The ground-state spin of spins 1/2 on a ring of 10 with one edge capped

All 11 sites have spin s = 1/2. H = Σ J Sᵢ·Sⱼ over 12 bonds:
J = 1 on 1–2, 1–10, 1–11, 2–3, 2–11, 5–6, 7–8
J = −1 on 3–4, 4–5, 6–7, 8–9, 9–10
Without diagonalizing, which total spin from 1/2 to 11/2 has the least energy E(S)? M is the total Sᶻ.

Bounds are rounded outwards (lower ones down, upper ones up). Differences and the percentage come from the printed bounds.

Lieb–Mattis fails on the loop 1–2–11–1, with its 3 antiferromagnetic bonds. A best collinear state turns 3, 4, 5, 8, 9, 10, 11 down and frustrates 1–2, for an energy −3 + 2×0.25 = −2.5 and |M| = 3/2.

S(A) sums the spins on the sites A, and a ⊗ b → c gives the sizes of two spins and of their sum. In a coupled state Sᵢ acts as gᵢS(A) (projection theorem), with g = 1 at first. Joining A to B adds the energy K times the product S(A)·S(B), where K = Σ J gᵢgⱼ over the bonds between them:
  Align S(4,5) to 1: g = 1/2, inner bonds −1×0.25 = −0.25.
  Align S(10,11) to 1: g = 1/2.
  S(4,5) with S₆, 1 ⊗ 1/2 → 1/2: product (0.75 − 2 − 0.75)/2 = −1, K = 1×(1/2) = 0.5, energy −0.5; g scales by (2 − 1)/0.75 = 4/3 and −1/3.
  S₂ with S₃, 1/2 ⊗ 1/2 → 0: product (0 − 0.75 − 0.75)/2 = −0.75, K = 1, energy −0.75.
  S₁ with S(10,11), 1/2 ⊗ 1 → 1/2: product (0.75 − 0.75 − 2)/2 = −1, K = 2×1×(1/2) = 1, energy −1; g scales by (0.75 − 1)/0.75 = −1/3 and 4/3.
  S(1,10,11) with S₉, 1/2 ⊗ 1/2 → 1: product (2 − 0.75 − 0.75)/2 = 0.25, K = −1×(2/3) = −2/3, energy −1/6; g scales by 1/2 and 1/2.
  S(4,5,6) with S₈, 1/2 ⊗ 1/2 → 1: product (2 − 0.75 − 0.75)/2 = 0.25, K = 0, energy 0; g scales by 1/2 and 1/2.
  S(4,5,6,8) with S₇, 1 ⊗ 1/2 → 1/2: product (0.75 − 2 − 0.75)/2 = −1, K = −1×(−1/6) + 1×(1/2) = 2/3, energy −2/3; g scales by (2 − 1)/0.75 = 4/3 and −1/3.
  S(1,9,10,11) with S(4…8), 1 ⊗ 1/2 → 3/2: product (3.75 − 2 − 0.75)/2 = 0.5, K = −1×(1/2)×(2/3) = −1/3, energy −1/6.
So min E ≤ −0.25 − 0.5 − 0.75 − 1 − 2×1/6 − 2/3 = −3.5, with S = 3/2 carried by S(1,4…11). A matrix-product state certifies E(3/2) ≤ −3.9947. Any sector with a lower bound above that is out.

Split H − M into solvable pieces, whose minima add up to a lower bound. M′ is a piece's own M:
  S₁·S₁₀ − M′ is least at 1/2 ⊗ 1/2 → 0: −0.75 − 1×0 = −0.75; likewise S₂·S₃
  −S₃·S₄ is least at 1/2 ⊗ 1/2 → 1: −0.25; likewise S₉·S₁₀
  −S₄·S₅ is least at 1/2 ⊗ 1/2 → 1: −0.25; likewise S₈·S₉
  S₅·S₆ − M′ is least at 1/2 ⊗ 1/2 → 0: −0.75 − 1×0 = −0.75; likewise S₇·S₈
  −S₆·S₇ is least at 1/2 ⊗ 1/2 → 1: −0.25
  0.5 S(1,2,11)² is least at spin 1/2: 0.5×0.75 = 0.375
The pieces' fields total 1 on 1, 2, 3, 5, 6, 7, 8, 10; 0 on 4, 9, 11. The field missing on single spins costs at most 3×1×(1/2) = 1.5. Subtract the squares' s(s+1) terms, 1.125. The sum is −2×0.75 − 2×0.25 − 2×0.25 − 2×0.75 − 0.25 + 0.375 − 1.5 − 1.125 = −6.5, so at M = S, E(S) ≥ −6.5 + S. That reaches −3.9947 at S ≈ 2.51, and excludes S ≥ 7/2.

A moment bound minimizes ⟨H⟩ requiring only ⟨O†O⟩ ≥ 0 for spin polynomials O of a given degree (at degree 3, scalars and vectors on connected sites), and that S² acts as S(S+1) in the moments used. Optimality adds two facts about a sector's lowest state: ⟨[H, Sᵢ·Sⱼ×Sₖ]⟩ = 0, and ⟨[O, [H, O]]⟩ ≥ 0 for O = Σ c Sᵢ·Sⱼ. Certified bounds on E(S) (costs are for S = 3/2):
S | multiplets | degree 1 (30 moments, <0.1 s) ≥ | degree 2 (540, 0.3 s) ≥ | + optimality (540, 0.8 s) ≥ | + degree 3 (873, 1 s) ≥ | trial ≤
1/2 | 132 | −7.4554 | −3.9351 | −3.9275 | −3.9103 | −3.9081
3/2 | 165 | −7.6661 | −4.0110 | −4.0053 | −3.9963 | −3.9947
5/2 | 110 | −7.6760 | −3.3696 | −3.3335 | −3.2999 | −3.2887
The spins not listed are already excluded.

Degree 1 removes none; degree 2 removes S = 1/2 and 5/2. E(3/2) is enclosed to 0.0016 (0.040% of 3.9947). So the ground state has S = 3/2, as the collinear state suggests. The lowest level of another spin lies between −3.9103 + 3.9947 = 0.0844 and −3.9081 + 3.9963 = 0.0882 higher.

Uncertified mean ⟨Sᶻᵢ⟩ at M = S = 3/2 in the last relaxation (trial state in brackets): −0.18 (−0.18) on {1,2}, 0.27 (0.27) on {3,10}, 0.45 (0.44) on {4,9}, 0.21 (0.21) on {5,8}, −0.17 (−0.17) on {6,7}, 0.35 (0.35) on {11}. Over all sites they add up to M, apart from rounding.